The order of the low levels of two electrons on charges 3/2, 1, 3/2, 3/2 and 3/2 (trigonal bipyramid, R = 1.5 bohr)

Two electrons move in the continuum around fixed point charges: X(1) and X(2) are the poles of a trigonal bipyramid with every edge R, and X(3), X(4) and X(5) go round its equator, where R = 1.5. In atomic units Ĥ = h₁ + h₂ + 1/r₁₂, with h = −∇²/2 − (3/2)/r_X(1) − 1/r_X(2) − (3/2)/r_X(3) − (3/2)/r_X(4) − (3/2)/r_X(5). Energies omit the Coulomb energy among the centres, 3·(3/2)/1.5 + 6·(9/4)/1.5 + (3/2)/2.449 ≈ 12.612. The point group is C3v, with X(1) at (0, 0, 1.14), X(2) at (0, 0, −1.31) and X(3) at (0.87, 0, −0.09) and the others placed by symmetry. Levels are numbered 1¹A₁, 2¹A₁, … in each sector. How much of their order can be proved?

Bounds are rounded outwards (lower ones down, upper ones up). Gaps come from the printed numbers.

The states of h below −1.15 are counted by the eigenvalues above 1 of its Birman–Schwinger kernel. Expanding that in 1425 Sturmians, with a bound on the rest, shows that eigenvalue number 30 is at most 0.962, so there are only 29: 10×a₁ + 9×e + a₂. Gaussian orbitals |i⟩ approximate those, and 2×a₁ + 2×e more allow for correlation. Bounds on their residuals prove h ≥ Σ eᵢ|i⟩⟨i| − 1.15(1 − P), where P projects on all 35. These are the main ones used below, with their radius about the centre of charge, their mean inverse distance from each kind of centre (which shows where they sit) and their e:

orbital | √⟨r²⟩ | ⟨1/r_X(1)⟩ | ⟨1/r_X(2)⟩ | ⟨1/r_X(3)⟩ | e
1a₁ | 0.990 | 0.91 | 0.72 | 1.06 | −5.516
2a₁ | 1.35 | 1.36 | 0.80 | 0.73 | −4.093
1e | 1.26 | 0.66 | 0.63 | 1.05 | −4.044
3a₁ | 1.67 | 0.81 | 1.14 | 0.68 | −3.041
4a₁ | 2.0 | 0.57 | 0.51 | 0.61 | −2.603
2e | 1.9 | 0.60 | 0.48 | 0.66 | −2.445
3e | 1.9 | 0.56 | 0.59 | 0.60 | −2.379

Without repulsion a configuration has its bare energy, the sum of its e. A state with an electron outside P is only known to lie above −5.516 − 1.15 = −6.666, a ceiling on every bound from these orbitals. Bazley's projection restores part of the repulsion: by Cauchy–Schwarz, 1/r₁₂ is at least the operator that is (Q r₁₂ Q)⁻¹ on a set Q of configurations and 0 elsewhere, so that replacement lowers every level. Here Q holds all 1225 products, and the true Ĥ in the same space gives upper bounds (27 s). Each gap is relative to the level's distance below the one-electron ion at −5.513.

level | leading configuration (uncertified) | its bare energy | lower | upper | gap
1¹A₁ | (1a₁)² 98% | −5.516 − 5.516 = −11.032 | −10.154 | −10.103 | 1.1%
1³A₁ | 1a₁ 2a₁ 99% | −5.516 − 4.093 = −9.609 | −8.998 | −8.977 | 0.61%
1³E | 1a₁ 1e 99% | −5.516 − 4.044 = −9.560 | −8.925 | −8.901 | 0.71%
2¹A₁ | 1a₁ 2a₁ 97% | −5.516 − 4.093 = −9.609 | −8.786 | −8.715 | 2.2%
1¹E | 1a₁ 1e 96% | −5.516 − 4.044 = −9.560 | −8.689 | −8.606 | 2.7%
2³A₁ | 1a₁ 3a₁ 98% | −5.516 − 3.041 = −8.557 | −7.981 | −7.952 | 1.2%
3¹A₁ | 1a₁ 3a₁ 85% | −5.516 − 3.041 = −8.557 | −7.960 | −7.926 | 1.4%
3³A₁ | 1a₁ 4a₁ 97% | −5.516 − 2.603 = −8.119 | −7.607 | −7.587 | 0.96%
4¹A₁ | 1a₁ 4a₁ 85% | −5.516 − 2.603 = −8.119 | −7.566 | −7.521 | 2.2%
2¹E | 2a₁ 1e 71% | −4.093 − 4.044 = −8.137 | −7.555 | −7.534 | 1.0%
2³E | 2a₁ 1e 99% | −4.093 − 4.044 = −8.137 | −7.531 | −7.504 | 1.4%
3¹E | 1a₁ 2e 48% | −5.516 − 2.445 = −7.961 | −7.500 | −7.479 | 1.1%
1³A₂ | (1e)² 99% | −4.044 − 4.044 = −8.088 | −7.480 | −7.449 | 1.6%
3³E | 1a₁ 2e 97% | −5.516 − 2.445 = −7.961 | −7.421 | −7.395 | 1.4%
5¹A₁ | (2a₁)² 79% | −4.093 − 4.093 = −8.186 | −7.411 | −7.321 | 5.0%
4³E | 1a₁ 3e 97% | −5.516 − 2.379 = −7.895 | −7.372 | −7.350 | 1.2%

The same calculation puts every other level at −7.301 or above, so exactly 5·1 + 3·2 + 4·3 + 4·6 = 47 states lie lower, counting each level's spin and spatial degeneracy. The proved order is 1¹A₁ < 1³A₁ < 1³E < 2¹A₁ < 1¹E < {2³A₁, 3¹A₁} < 3³A₁ < {4¹A₁, 2¹E, 2³E} < {3¹E, 1³A₂} < {3³E, 5¹A₁, 4³E}, with chains of overlapping enclosures in braces. Within braces, 2¹E lies below 2³E; 3³E lies below 4³E. Repulsion puts 1³A₂ below 5¹A₁, although (1e)² starts 0.098 above (2a₁)².

Separate Temple–Lehmann bounds with correlated Gaussians narrow 1¹A₁ to [−10.109445, −10.109303], 1³A₁ to [−8.979724, −8.979433] and 1³E to [−8.903900, −8.903610].

Where one configuration makes up at least half of both a triplet and a singlet of the same symmetry, the best of these enclosures test Hund's rule. The means are those of the pure configuration in each spin:

configuration | levels | ⟨r₁₂⟩ | ⟨1/r₁₂⟩ | singlet − triplet | lower level
1a₁ 2a₁ | 1³A₁, 2¹A₁ | 1.76, 1.34 | 0.644, 0.960 | [0.193433, 0.264724] | triplet
1a₁ 1e | 1³E, 1¹E | 1.70, 1.27 | 0.668, 1.04 | [0.214610, 0.297900] | triplet
1a₁ 3a₁ | 2³A₁, 3¹A₁ | 1.85, 1.79 | 0.618, 0.744 | [−0.008, 0.055] | undecided
1a₁ 4a₁ | 3³A₁, 4¹A₁ | 2.11, 2.05 | 0.550, 0.672 | [0.021, 0.086] | triplet
2a₁ 1e | 2³E, 2¹E | 1.76, 1.73 | 0.644, 0.714 | [−0.051, −0.003] | singlet